22 free fermions in a floor plan of twelve rectangles

· A B C ·
· D E F ·
G H I J K
· L · · ·

The lettered columns are 1, 2, 2, 1 and 2 wide, and the rows, from the top, 1, 3, 2 and 1 high. Spinless fermions fill the lowest 22 levels λₙ of the continuum −∇² in their union, which has hard walls. Bound each level and the total energy. How sharp is Yang's inequality?

Bounds are rounded outwards (lower ones down, upper ones up). Gaps and percentages come from the printed bounds.

With area 38, the Li–Yau bound on the sum is 2π×22²/38 ≥ 80.02. Cutting the region into rectangles, and freeing each side that isn't entirely wall, lowers every level. A rectangle's levels are π² times the sum of (half-waves/length)² along x and y:

piece | size | hard on | levels/π²
ABCDEF | 5×4 | left, right, top | (1/5)² + (1/8)² = 89/1600; (2/5)² + (1/8)² = 281/1600; (1/5)² + (3/8)² = 289/1600; (2/5)² + (3/8)² = 481/1600; (3/5)² + (1/8)² = 601/1600; (1/5)² + (5/8)² = 689/1600; (3/5)² + (3/8)² = 801/1600; (2/5)² + (5/8)² = 881/1600; (4/5)² + (1/8)² = 1049/1600; (3/5)² + (5/8)² = 1201/1600; too high: (4/5)² + (3/8)² = 1249/1600
G | 1×2 | left, bottom, top | (1/2)² + (1/2)² = 1/2; too high: (1/2)² + 1 = 5/4
HL | 2×3 | bottom | 0 + (1/6)² = 1/36; 0 + (1/2)² = 1/4; (1/2)² + (1/6)² = 5/18; (1/2)² + (1/2)² = 1/2; 0 + (5/6)² = 25/36; too high: (1/2)² + (5/6)² = 17/18
IJK | 5×2 | right, bottom | (1/10)² + (1/4)² = 29/400; (3/10)² + (1/4)² = 61/400; (1/2)² + (1/4)² = 5/16; (7/10)² + (1/4)² = 221/400; (1/10)² + (3/4)² = 229/400; (3/10)² + (3/4)² = 261/400; too high: (1/2)² + (3/4)² = 13/16

Hard partitions raise every level:

piece | size | levels/π²
ABCDEFHIJ | 5×6 | (1/5)² + (1/6)² = 61/900; (1/5)² + (1/3)² = 34/225; (2/5)² + (1/6)² = 169/900; (2/5)² + (1/3)² = 61/225; (1/5)² + (1/2)² = 29/100; (3/5)² + (1/6)² = 349/900; (2/5)² + (1/2)² = 41/100; (3/5)² + (1/3)² = 106/225; (1/5)² + (2/3)² = 109/225; (2/5)² + (2/3)² = 136/225; (3/5)² + (1/2)² = 61/100; (4/5)² + (1/6)² = 601/900; (1/5)² + (5/6)² = 661/900; (4/5)² + (1/3)² = 169/225; (3/5)² + (2/3)² = 181/225; (2/5)² + (5/6)² = 769/900; (4/5)² + (1/2)² = 89/100; 1 + (1/6)² = 37/36; (1/5)² + 1 = 26/25; (3/5)² + (5/6)² = 949/900; (4/5)² + (2/3)² = 244/225; too high: 1 + (1/3)² = 10/9
G | 1×2 | too high: 1 + (1/2)² = 5/4
K | 2×2 | (1/2)² + (1/2)² = 1/2; too high: (1/2)² + 1 = 5/4
L | 2×1 | too high: (1/2)² + 1 = 5/4

Crouzeix–Raviart levels μₙ on triangles of diameter at most h give 1/λₙ ≤ 1/μₙ + (0.1893h)² (Liu). This proves λ₂₆ ≥ 10.8, which lets the Lehmann–Goerisch method turn 25 piecewise polynomial Ritz functions into lower bounds. Level by level, there are four lower bounds and two upper ones:

n | ≥ cut | ≥ enclosing 8×7 box | ≥ Liu | ≥ Lehmann | ≤ Ritz | ≤ partitioned
1 | 0.274 | 0.355 | 0.635 | 0.63730 | 0.63731 | 0.669
2 | 0.548 | 0.818 | 1.370 | 1.37777 | 1.37778 | 1.492
3 | 0.715 | 0.959 | 1.675 | 1.68683 | 1.68685 | 1.854
4 | 1.505 | 1.422 | 2.284 | 2.30023 | 2.30024 | 2.676
5 | 1.733 | 1.589 | 2.592 | 2.61157 | 2.61159 | 2.863
6 | 1.782 | 1.966 | 3.172 | 3.20062 | 3.20064 | 3.828
7 | 2.467 | 2.193 | 3.428 | 3.45570 | 3.45571 | 4.047
8 | 2.741 | 2.429 | 3.929 | 3.96004 | 3.96005 | 4.650
9 | 2.967 | 2.668 | 4.377 | 4.42033 | 4.42035 | 4.782
10 | 3.084 | 3.200 | 4.459 | 4.50758 | 4.50760 | 4.935
11 | 3.707 | 3.273 | 5.107 | 5.16433 | 5.16436 | 5.966
12 | 4.250 | 3.376 | 5.247 | 5.31464 | 5.31468 | 6.021
13 | 4.934 | 3.839 | 5.778 | 5.84428 | 5.84430 | 6.591
14 | 4.934 | 4.056 | 6.321 | 6.40667 | 6.40672 | 7.249
15 | 4.940 | 4.280 | 6.667 | 6.75256 | 6.75258 | 7.414
16 | 5.434 | 4.610 | 7.095 | 7.20088 | 7.20093 | 7.940
17 | 5.452 | 4.660 | 7.250 | 7.35687 | 7.35715 | 8.434
18 | 5.650 | 5.189 | 7.759 | 7.88719 | 7.88730 | 8.784
19 | 6.439 | 5.652 | 8.124 | 8.26145 | 8.26169 | 10.144
20 | 6.470 | 5.668 | 8.538 | 8.68155 | 8.68213 | 10.265
21 | 6.853 | 5.690 | 9.243 | 9.42607 | 9.42649 | 10.407
22 | 7.408 | 5.753 | 9.496 | 9.71849 | 9.71950 | 10.704

Below, bracketing sums the cut and partitioned columns, and the finer Liu row and the last row sum theirs. The other rows are separate runs. Rows with a polynomial degree use Lehmann–Goerisch and Ritz, on meshes that are plain or graded towards the re-entrant corners. Liu's totals are compared with the last upper bound.

method | size | total ≥ | total ≤ | gap/upper | time
bracketing | 4 and 4 pieces | 84 | 132 | 36% | –
Liu, h = 0.79 | 548 edges | 95.97 | – | 17% | 90 ms
Liu, h = 0.20 | 9104 edges | 114.5 | – | 1.4% | 1.9 s
degree 2 | 165 functions | no bound, as Ritz value 25 is 11.62 | 121.9 | – | 20 ms
degree 3 | 391 functions | 111.8 | 116.7 | 4.2% | 60 ms
degree 3, graded | 799 functions | 113.3 | 116.5 | 2.7% | 90 ms
degree 5, graded | 3451 functions | 116.1729 | 116.1760 | 0.0027% | 0.5 s

In the plane, Yang's second inequality limits each level to three times the mean of those before it. For n = 2 to 22, the Ritz values make that at most 1.92, 3.03, 3.71, 4.51, 5.17, 5.91, 6.55, 7.22, 7.89, 8.45, 9.09, 9.66, 10.3, 11.0, 11.6, 12.2, 12.8, 13.4, 14.0, 14.6, 15.3. It comes closest at n = 2, where Lehmann's bound is 72% of the limit.